Zero-point isotope shift between ²⁸Si⁷⁹Br and ²⁸Si⁸¹Br

The ²Π state of ²⁸Si⁷⁹Br, not rotating and with electron spin ignored, is modelled in cm⁻¹ on the whole line by

H = −1.59968 d²/dx² + V, V = 27820y² − 100y³ + 2800y⁴ − 600y⁵, y = 1 − e⁻ˣ < 1.

Here x = 1.4(r − 2.24) for a bond length r in Å, and the reduced mass 20.65473 u gives the kinetic coefficient K = 1.59968. V was fitted to CCSD(T)/def2-TZVPP energies from 2.02 to 2.60 Å (rms error 2 cm⁻¹ about its unrounded minimum) and made to keep a single well outside that range; the rounded numbers define H.

For ²⁸Si⁸¹Br (reduced mass 20.78907 u) V is the same and K = 1.589343. With E(K) the lowest eigenvalue, bound Δ = E(1.59968) − E(1.589343), and the rms spread of r in ²⁸Si⁷⁹Br. All claims are about this model, not about experiment.

Bounds, including derived ones and any figure marked "at least", are rounded outwards (lower ones down, upper ones up). Percentages of Δ come from the printed bounds, and ⟨V⟩ is the printed upper bound less the kinetic energy.

Sturm's theorem gives V ≥ 27840(y − 7×10⁻⁶)² − 0.04, a Morse curve, so at each K used below

E(K) ≥ 0.999993√(27840K) − K/4 − 0.04.

This is 210.5919 for ²⁸Si⁷⁹Br and 209.9116 for ²⁸Si⁸¹Br. The state exp(−px − be⁻ˣ) has kinetic energy Kp/2. For ²⁸Si⁷⁹Br, p = 131.5 and b = 132 give 105.178960 and ⟨V⟩ ≈ 105.497735, so E ≤ 210.676695, with energy variance 0.06838. For ²⁸Si⁸¹Br, p = 132 and b = 132.5 give 104.896638 and ⟨V⟩ ≈ 105.099184, so E ≤ 209.995822, with energy variance 0.07136. From V ≥ 28000y² − 4, the next levels are at least 627.3 and 625.2. Temple's inequality subtracts 0.06838/416.62 and 0.07136/415.20, leaving the lower bounds 210.676530 and 209.995649.

Subtracting gives 0.59 ≤ Δ ≤ 0.77 with the Morse bound. But H is linear in K, so E(K) is concave, and the slope Δ/0.010337 lies between those of chords reaching a distance h further out on either side, to fictitious masses. Errors in E are then multiplied by 0.010337/h, while curvature costs more as h grows. With h = 0.06, the Morse formula gives E(1.65968) ≥ 214.4982 and E(1.529343) ≥ 205.9179, so

(214.4982 − 210.676695)/0.06 ≤ Δ/0.010337 ≤ (209.995822 − 205.9179)/0.06, or 0.658 ≤ Δ ≤ 0.703.

The table repeats this with three grades of bound on E, each also calculated at the fictitious masses. The last multiplies the trial state by a sextic in y (4 ms per mass), which gives [210.6766374, 210.6766375] and [209.9957539, 209.9957540] for the two real ones.

Δ from | Morse | Temple | Temple, 7 functions
subtraction | [0.59, 0.77] | [0.68070, 0.68105] | [0.6808834, 0.6808836]
h = 0.8 | [0.60, 0.81] | [0.61, 0.81] | [0.61, 0.81]
h = 0.2 | [0.654, 0.709] | [0.659, 0.705] | [0.659, 0.705]
h = 0.06 | [0.658, 0.703] | [0.673, 0.689] | [0.673, 0.689]
h = 0.02 | [0.633, 0.728] | [0.6775, 0.6843] | [0.6776, 0.6842]
h = 0.003 | [0.38, 0.98] | [0.6787, 0.6829] | [0.6794, 0.6824]

With the Morse bound, chords at h = 0.06 narrow the width from 26% of Δ to 6.6%. With Temple's, subtraction (0.051% of Δ) beats the best chords (0.62%, at h = 0.003). With 7 functions, subtraction (2.9×10⁻⁵% of Δ) beats the best chords (0.44%, at h = 0.003). The table's best ends give 0.6808834 ≤ Δ ≤ 0.6808836 cm⁻¹. The harmonic rule √27820·(√1.59968 − √1.589343) = 0.682700 is too high by at least 0.0018; less the Morse term 0.010337/4 it is 0.680116, too low by at least 0.00076.

The slope dE/dK is ⟨−d²/dx²⟩. Chords to K = 1.59968 ± 0.002, with 11 functions, put it between 65.741 and 65.783, so Heisenberg's inequality gives Var x ≥ 1/(4·65.783). In the other direction, the sum rule Σₙ(Eₙ − E₀)|x₀ₙ|² = 1.59968 gives Var x ≤ 1.59968/(E₁ − E₀). From V ≥ 28000y² − 4, E₂ ≥ 1044, and Lehmann's method with 10 functions proves E₁ − E₀ ≥ 419.176. Dividing by the scale 1.4 Å⁻¹, the rms spread of r in ²⁸Si⁷⁹Br lies in [4.4033, 4.4126] pm. A grid solution has 4.4083 pm, with 0.38% of the sum rule beyond n = 1 (both uncertified). The harmonic value 4.39821 pm is too low by at least 0.0050 pm.

Gaps and ratios use the printed bounds unless stated. Intermediate decimals and uncertified values are each rounded from full precision.